Weighted clusters for the spin-1/2 ring-exchange model on the square-hexagon-dodecagon lattice with the short diagonals of its dodecagons, J = (1, 1, 1, 1), K = 1

Spins 1/2 sit on the infinite square-hexagon-dodecagon lattice with the short diagonals of its dodecagons. Its 2D cell has twelve sites (A1 to A12), and A9(1,0) is A9 shifted by (1,0) cells. Each cell's 30 bonds form four symmetry classes:
class 1, J₁ = 1: A1–A9(1,0), A2–A12(1,0), A3–A11(1,−1), A4–A10(0,1), A5–A6(−1,1), A7–A8(0,−1) (making dimers)
class 2, J₂ = 1: A1–A2, A3–A6, A4–A8, A5–A11, A7–A10, A9–A12 (making dimers)
class 3, J₃ = 1: A1–A3, A2–A8, A4–A11, A5–A12, A6–A7, A9–A10 (making dimers)
class 4, J₄ = 1: A1–A6, A1–A8, A2–A3, A2–A4, A3–A7, A4–A5, A5–A9, A6–A10, A7–A9, A8–A11, A10–A12, A11–A12 (short diagonals, making hexagons)
H = Σ J Sᵢ·Sⱼ + K Σ R counts each bond once, with K = 1 and ħ = 1. Each cell has a term R on the rings A1–A2–A12(1,0)–A9(1,0), A3–A6–A5(1,−1)–A11(1,−1) and A4–A8–A7(0,1)–A10(0,1). It is the cyclic permutation of the four spins plus its inverse. Bound the ground-state energy per site, e.

Bounds are rounded outwards (lower ones down, upper ones up). Gaps and percentages come from the printed numbers.

Let c₁, c₂, c₃, c₄ be the means of ⟨S·S⟩ over each class and r that of ⟨R⟩ over the rings. Then e = 0.5 c₁ + 0.5 c₂ + 0.5 c₃ + c₄ + 0.25 r. One bond has S·S = −3/4, 1/4 at total spin 0, 1, with levels −0.75, 0.25. R lies between −2 and 2. Term by term, e ≥ −(5/2) × 0.75 − (1/4) × 2 = −2.3750.

Any state bounds e from above. These repeat a unit along the given cell vectors, perhaps with commuting or disjoint gates on top, so that interval arithmetic can evaluate them on the infinite lattice.
optimized unit | repeated by | e ≤
twelve unentangled spins | (1,0) (0,1) | −0.4062
one 12-site cluster | (1,0) (0,1) | −0.8285
one 14-site and one 10-site cluster joined by five 4-site gates | (1,0) (1,−2) | −0.8428

For Anderson's cluster bound, spread one cell's total couplings, 6 for c₁, 6 for c₂, 6 for c₃, 12 for c₄ and 3 for r, over the matching terms in a cluster, to make an operator W. Averaged over its symmetry copies, ⟨W⟩ = 12e in the ground state, so e ≥ λ/12 for its lowest eigenvalue λ. The weights can be tuned, and other terms added with weights that cancel over equivalent places, since neither changes that average. These are six of 48 clusters tried with tuned weights, each the best trade-off of bound and simplicity in its size range, except V, picked as a weaker contrast:
I, A1 with its five neighbours and one further site: A1, A3, A2, A9(1,0), A8, A6, A12(1,0)
II, A1 with its five neighbours and three further sites: A1, A3, A2, A9(1,0), A8, A6, A12(1,0), A10(1,0), A4
III, A1 with its five neighbours and five further sites: A1, A3, A2, A9(1,0), A8, A6, A12(1,0), A10(1,0), A5(1,0), A7(1,0), A4
IV, a hexagon with six of its twelve neighbours: A1, A3, A11(1,−1), A4(1,−1), A10(1,0), A9(1,0), A2, A6, A7(1,0), A12(1,0), A5(1,−1), A8(1,−1)
V, a square with its eight neighbours: A1, A2, A12(1,0), A9(1,0), A3, A8, A5(1,0), A10(1,0), A4, A6, A7(1,0), A11(1,0)
VI, a square with its eight neighbours and four further sites: A1, A2, A12(1,0), A9(1,0), A3, A8, A5(1,0), A10(1,0), A4, A6, A7(1,0), A11(1,0), A6(0,1), A7(0,1), A4(1,−1), A11(1,−1)

The table has certified lower bounds on e, with the number of free weights in brackets. The gap is from a row's best bound to the best trial state's energy, relative to 0.9053, that state's depth below the infinite-temperature energy 0.0625.
cluster | sites | bonds by class | equal weights | tuned weights | added pair terms | added four-site terms | gap | seconds
I | 7 | 2+3+2+3 | −1.1314 | −0.9948 (6) | −0.9854 (9) | −0.9851 (27) | 16% | 0.1
II | 9 | 2+4+3+5 | −1.0145 | −0.9734 (10) | −0.9627 (19) | −0.9531 (139) | 12% | 5
III | 11 | 2+5+4+7 | −1.0118 | −0.9511 (14) | −0.9465 (36) | not run | 11% | 1
IV | 12 | 6+6+3+6 | −0.9320 | −0.9314 (1) | none free | none free | 9.8% | 0.5
V | 12 | 2+6+4+8 | −0.9848 | −0.9411 (2) | none free | none free | 11% | 0.6
VI | 16 | 6+6+6+8 | −1.0766 | −0.9407 (4) | −0.9208 (11) | not run | 8.6% | 28
On VI, tuned weights close 58% of the gap from −1.0766 and added pair terms 8.5%.

Number the sites of IV from 1 to 12. Each row's terms share its weight evenly.
for | terms | equal weight | mean in a ground state of that W | tuned weight
c₁ | 1–6, 2–3, 4–5 | 3 | −0.183 | 3.3
c₁ | 7–10, 8–11, 9–12 | 3 | −0.233 | 2.7
c₂ | 1–7, 2–8, 3–11, 4–12, 5–9, 6–10 | 6 | −0.211 | 6
c₃ | 1–2, 3–4, 5–6 | 6 | −0.150 | 6
c₄ | 1–8, 2–7, 3–12, 4–11, 5–10, 6–9 | 12 | −0.237 | 12
r | 1–7–10–6, 2–8–11–3, 4–12–9–5 | 3 | −1.640 | 3
Equal weights let c₁ be −0.233 on 7–10 but −0.183 on the equivalent 1–6. Tuning gives these two terms the weights 0.90 and 1.1, and both means become −0.209 in a mixture of the tuned W's lowest states. For total Sᶻ = 0, 1, 2, 3, 4, W's lowest levels are −11.1758, −11.1758, −9.8112, −8.3976, −1.8285, and no other sector goes below the least of them. With these rounded weights, interval Cholesky factorization proves W ≥ −11.1759, so e ≥ −0.9314.

The best lower bound is the table's entry for VI with added pair terms, whose certificate isn't printed. So −0.9208 ≤ e ≤ −0.8428, which is 0.4366 to 0.5146 below the unentangled state's −0.4062. Diagonalizing 12 sites with periods (1,0) (0,1) gives an uncertified −0.8826.
uncertified mean | optimum of cluster VI | best trial state | difference × coefficient in e
c₁ | −0.2270 | −0.2284 | −0.0007
c₂ | −0.2269 | −0.2466 | −0.0099
c₃ | −0.0966 | −0.0908 | 0.0029
c₄ | −0.2053 | −0.0924 | 0.1129
r | −1.7608 | −1.8702 | −0.0274
The last column adds up to 0.0778, which differs from cluster VI's gap of 0.0780 owing to rounding.

Retuning cluster IV, without added terms, at other values of K gives these bounds, beside some of its uncertified means:
K | e ≥ | r
0.25 | −0.7870 | −0.25
0.5 | −0.8117 | −0.55
0.75 | −0.8569 | −0.90
1.25 | −1.0377 | −1.76
1.5 | −1.1497 | −1.82
2 | −1.3822 | −1.89
Used as a trial state at another K, the original ground state has energy e + (0.25 r)(K − 1), which can't be below that row's bound. Since e ≤ −0.8428, K = 0.25 gives r ≤ (−0.7870 + 0.8428)/(−0.1875) ≤ −0.297.